Casimir bounds for a Heisenberg magnet on the infinite diamond-decorated square lattice

Site i has spin sᵢ and spin vector Sᵢ (ħ = 1), for which its name also stands. Letters name the sites of a cell, subscripts give the cell's coordinates, and H is the sum of h over all translations. Enclose the ground-state energy per cell, e₀, for
  (a) h = 3a₀₀·b₀₀ + 3a₀₀·c₀₀ + 3a₁₀·b₀₀ + 3a₁₀·c₀₀ + 3a₀₀·d₀₀ + 3a₀₀·f₀₀ + 3a₀₁·d₀₀ + 3a₀₁·f₀₀ + 4b₀₀·c₀₀ + 4d₀₀·f₀₀, with all spins 1/2
  (b) h = 2a₀₀·b₀₀ + 2a₀₀·c₀₀ + 2a₁₀·b₀₀ + 2a₁₀·c₀₀ + 2a₀₀·d₀₀ + 2a₀₀·f₀₀ + 2a₀₁·d₀₀ + 2a₀₁·f₀₀ + 5b₀₀·c₀₀ + 5d₀₀·f₀₀, with all spins 3/2

(a) Giving each term its own lowest eigenvalue, e₀ ≥ −24. Larger blocks can do better, and the addition of angular momenta solves some of them. Translates of a term count as the same term.

If the spins of two groups of sites add up to p ≥ q, the scalar product of their spin vectors is at least −q(p + 1). Allowing stars (a site with some of its neighbours), write h as the sum of the left sides in
  a₁₁·(d₁₀ + f₁₀ + b₀₁ + c₀₁ + b₁₁ + c₁₁ + d₁₁ + f₁₁) ≥ −(1/2)·5 = −5/2
  2b₀₀·(a₀₀ + c₀₀ + a₁₀) ≥ −2·(1/2)·(5/2) = −5/2
  2c₀₀·(a₀₀ + b₀₀ + a₁₀) ≥ −5/2
  2d₀₀·(a₀₀ + f₀₀ + a₀₁) ≥ −5/2
  2f₀₀·(a₀₀ + d₀₀ + a₀₁) ≥ −5/2
The shared terms add up: 1 + 2 = 3 for a₀₁·d₀₀, a₀₁·f₀₀, a₁₀·b₀₀, a₁₀·c₀₀, a₀₀·b₀₀, a₀₀·c₀₀, a₀₀·d₀₀, a₀₀·f₀₀; 2 + 2 = 4 for b₀₀·c₀₀, d₀₀·f₀₀. So e₀ ≥ −25/2 = −12.5.

Over all pairs of a group with total spin S, Σ Sᵢ·Sⱼ = [S(S+1) − Σ sᵢ(sᵢ+1)]/2. Allowing fully connected groups, write h as the sum of the left sides in
  a₁₁·(d₁₀ + f₁₀ + b₀₁ + c₀₁ + b₁₁ + c₁₁ + d₁₁ + f₁₁) ≥ −5/2
  2[a₀₀·b₀₀ + a₀₀·c₀₀ + b₀₀·c₀₀] ≥ 2(3/4 − 3·(3/4))/2 = −3/2
  2[a₀₀·d₀₀ + a₀₀·f₀₀ + d₀₀·f₀₀] ≥ −3/2
  2[b₀₀·c₀₀ + b₀₀·a₁₀ + c₀₀·a₁₀] ≥ −3/2
  2[d₀₀·f₀₀ + d₀₀·a₀₁ + f₀₀·a₀₁] ≥ −3/2
Here 1 + 2 = 3 for a₀₁·d₀₀, a₀₁·f₀₀, a₁₀·b₀₀, a₁₀·c₀₀, a₀₀·b₀₀, a₀₀·c₀₀, a₀₀·d₀₀, a₀₀·f₀₀; 2 + 2 = 4 for b₀₀·c₀₀, d₀₀·f₀₀. So e₀ ≥ −17/2 = −8.5. Allowing bipartite blocks (two groups with every bond between them) gains nothing.

For an upper bound, take the state, repeated under the translations (x, y) with y even, with
  a₀₁ + a₀₂ (spin 1) and d₀₁ + f₀₁ (spin 1) coupled to spin 0, with scalar product −2
  the singlets b₀₀·c₀₀ = b₀₁·c₀₁ = d₀₀·f₀₀ = −3/4
In a group of sites at its largest spin p, Sᵢ acts as sᵢ/p times the group's spin, and an inner bond gives sᵢsⱼ. A bond between separate factors of the state gives ⟨Sᵢᶻ⟩⟨Sⱼᶻ⟩. Two cells give e₀ ≤ [4·(−3/4) + 4·(−3/4) + 3·(−1/2) + 3·(−1/2) + 3·(−1/2) + 3·(−1/2) + 4·(−3/4) + 4·(1/4)]/2 = −7.

Hence −8.5 ≤ e₀ ≤ −7, a gap of 21% of the trial energy's depth below the spectrum's mean (at 0).

(b) Term by term, e₀ ≥ −195/2.

Allowing stars, write h as the sum of the left sides in
  b₀₀·c₀₀ ≥ −(3/2)·(5/2) = −15/4
  d₀₀·f₀₀ ≥ −15/4
  2b₀₀·(a₀₀ + c₀₀ + a₁₀) ≥ −2·(3/2)·(11/2) = −33/2
  2c₀₀·(a₀₀ + b₀₀ + a₁₀) ≥ −33/2
  2d₀₀·(a₀₀ + f₀₀ + a₀₁) ≥ −33/2
  2f₀₀·(a₀₀ + d₀₀ + a₀₁) ≥ −33/2
Here 1 + 2 + 2 = 5 for b₀₀·c₀₀, d₀₀·f₀₀. So e₀ ≥ −147/2 = −73.5.

Allowing fully connected groups, write h as the sum of the left sides in
  b₀₀·c₀₀ ≥ −15/4
  d₀₀·f₀₀ ≥ −15/4
  2[a₀₀·b₀₀ + a₀₀·c₀₀ + b₀₀·c₀₀] ≥ 2(3/4 − 3·(15/4))/2 = −21/2
  2[a₀₀·d₀₀ + a₀₀·f₀₀ + d₀₀·f₀₀] ≥ −21/2
  2[b₀₀·c₀₀ + b₀₀·a₁₀ + c₀₀·a₁₀] ≥ −21/2
  2[d₀₀·f₀₀ + d₀₀·a₀₁ + f₀₀·a₀₁] ≥ −21/2
Here 1 + 2 + 2 = 5 for b₀₀·c₀₀, d₀₀·f₀₀. So e₀ ≥ −99/2 = −49.5. Allowing bipartite blocks gains nothing.

For an upper bound, take the state, repeated in every cell, with
  the singlets b₀₀·c₀₀ = d₀₀·f₀₀ = −15/4
  a₀₀ᶻ = 3/2
This gives ⟨h⟩ = 5·(−15/4) + 5·(−15/4) = −75/2 = −37.5.

Hence −49.5 ≤ e₀ ≤ −37.5, a gap of 32% of the trial energy's depth below the spectrum's mean (at 0).